Temple's bound by hand for the lowest S level of charges −1, −1, +5 with masses 5, 1, ∞

Particles 1, 2 and 3 have charges −1, −1, +5 and masses 5, 1, ∞, and move in continuous space. With ħ = 1,
H = p₁²/10 + p₂²/2 − 5/r₁ − 5/r₂ + 1/r₁₂,
where r₁ and r₂ are measured from particle 3.
The S sector has L = 0 and even parity. Its continuum starts at E∞ = −62.5, the 1s energy of the pair (1, 3). Enclose its lowest level E₁ with a single exponential, relative to the binding energy B = E∞ − E₁.

Bounds are rounded outwards (lower ones down, upper ones up). Gaps and the final percentages come from the printed numbers.

The next level. Removing the positive term 1/r₁₂ lowers the first levels to −75 (1s1s), −65.625 (1s2s) and −575/9 (1s3s). On 1s1s and 1s2s, r₁₂ has the matrix D ≈ [0.3077, −0.1102; −0.1102, 1.202], and by Cauchy–Schwarz 1/r₁₂ is at least the operator that is D⁻¹ on them and 0 elsewhere (Bazley's projection). Adding D⁻¹ to their energies gives [−71.6397, 0.3081; 0.3081, −64.7648], with eigenvalues −71.653 and −64.751. 1s3s and the higher states stay put, so, rounding down, E₂ ≥ −64.76. With no level in between, (H − E₁)(H + 64.76) ≥ 0, which is Temple's E₁ ≥ ⟨H⟩ − σ²/(−64.76 − ⟨H⟩) for a state with ⟨H⟩ < −64.76 and variance σ².

An uncorrelated function. Take φ = exp(−25r₁ − 4.2r₂), with θᵢ the angle at particle i:
Hφ/φ = −71.32 − 0.8/r₂ + 1/r₁₂.
Here ⟨1/r₂⟩ = 4.2 and ⟨1/r₁₂⟩ ≈ 4.0387, so ⟨H⟩ ≈ −71.3200 − 3.3600 + 4.0387 = −70.6413, which rounds up to −70.641. Also ⟨1/r₁₂²⟩ ≈ 30.672, ⟨1/r₂²⟩ = 35.28 and ⟨1/(r₂r₁₂)⟩ ≈ 28.033. The covariances of 1/r₂ and 1/r₁₂ are
[17.64, 11.07; 11.07, 14.36].
Weighted by the coefficients in Hφ/φ, the diagonal gives 11.29 + 14.36 and the cross terms −17.71, so σ² ≈ 7.94. Subtracting 7.94/5.881 gives −72.00 ≤ E₁ ≤ −70.641.

A correlated function. Take φ = exp(−25r₁ − 4.8r₂ + 0.5r₁₂):
Hφ/φ = −74.17 − 0.2/r₂ + 0.4/r₁₂ + 2.5 cos θ₁ + 2.4 cos θ₂.
Here ⟨1/r₂⟩ ≈ 4.320, ⟨1/r₁₂⟩ ≈ 4.108, ⟨cos θ₁⟩ ≈ 0.1843 and ⟨cos θ₂⟩ ≈ 0.9600, so ⟨H⟩ ≈ −74.17000 − 0.86400 + 1.64320 + 0.46075 + 2.30400 = −70.62605, which rounds up to −70.626. The covariances of 1/r₂, 1/r₁₂, cos θ₁ and cos θ₂ are
[18.9, 11.5, 0.459, −0.283; 11.5, 14.6, −0.0458, −0.239; 0.459, −0.0458, 0.324, −0.00955; −0.283, −0.239, −0.00955, 0.0140].
Weighted by the coefficients in Hφ/φ, the diagonal gives 0.756 + 2.336 + 2.025 + 0.081 and the cross terms −2.692, so σ² ≈ 2.51. Subtracting 2.51/5.866 gives −71.054 ≤ E₁ ≤ −70.626.

For scale, a separate calculation with 111 Hylleraas terms gives −70.66235 ≤ E₁ ≤ −70.66219, whose upper end gives B ≈ 8.16. These are several choices of exp(−αr₁ − βr₂ + γr₁₂), some tuned on a coarse grid:
choice | α, β, γ | E₁ ≤ | σ² | E₁ ≥ | gap/B
hydrogenic | 25, 5, 0 | −70.254 | 19.35 | −73.78 | 0.43
tuned for ⟨H⟩ at γ = 0 | 25, 4, 0 | −70.641 | 8.69 | −72.12 | 0.18
tuned for Temple at γ = 0 | 25, 4.2, 0 | −70.641 | 7.94 | −72.00 | 0.17
tuned for ⟨H⟩ | 25, 4.4, 0.3 | −70.655 | 3.43 | −71.237 | 0.071
tuned for Temple | 25, 4.8, 0.5 | −70.626 | 2.51 | −71.054 | 0.052
exact cusps | 25, 5, 5/6 | −70.606 | 5.52 | −71.551 | 0.12

One more term, ψ = (1 + t f) exp(−25r₁ − 4.8r₂ + 0.5r₁₂), with t chosen for the lower bound:
f | t | E₁ ≤ | σ² | E₁ ≥ | gap/B
r₁₂² | −0.25 | −70.574 | 2.24 | −70.960 | 0.047
r₁r₂ cos θ₃ | 0.84 | −70.637 | 1.34 | −70.866 | 0.028
r₂² | 0.49 | −70.633 | 2.24 | −71.015 | 0.047
The table leaves out f = r₁₂, (r₁ − r₂)², r₁r₂, r₁, r₂ and (r₁₂ − r₂), each of which removes under 3% of the lower bound's error. For f = r₁r₂ cos θ₃, in Lehmann's form, E₁ ≥ −64.76 + ‖(H + 64.76)ψ‖²/⟨ψ|H + 64.76|ψ⟩ ≈ −64.76 − (36.92 − 2.489t + 1.454t²)/(5.866 + 0.02232t − 0.01698t²), which at t = 0.84 is at least −70.866.

Measured from −70.66219, that function's upper bound is 0.31% of B higher and its lower bound 2.5% lower, against 53% without repulsion. Bazley's small matrix itself gives E₁ ≥ −71.66, which is 12% lower.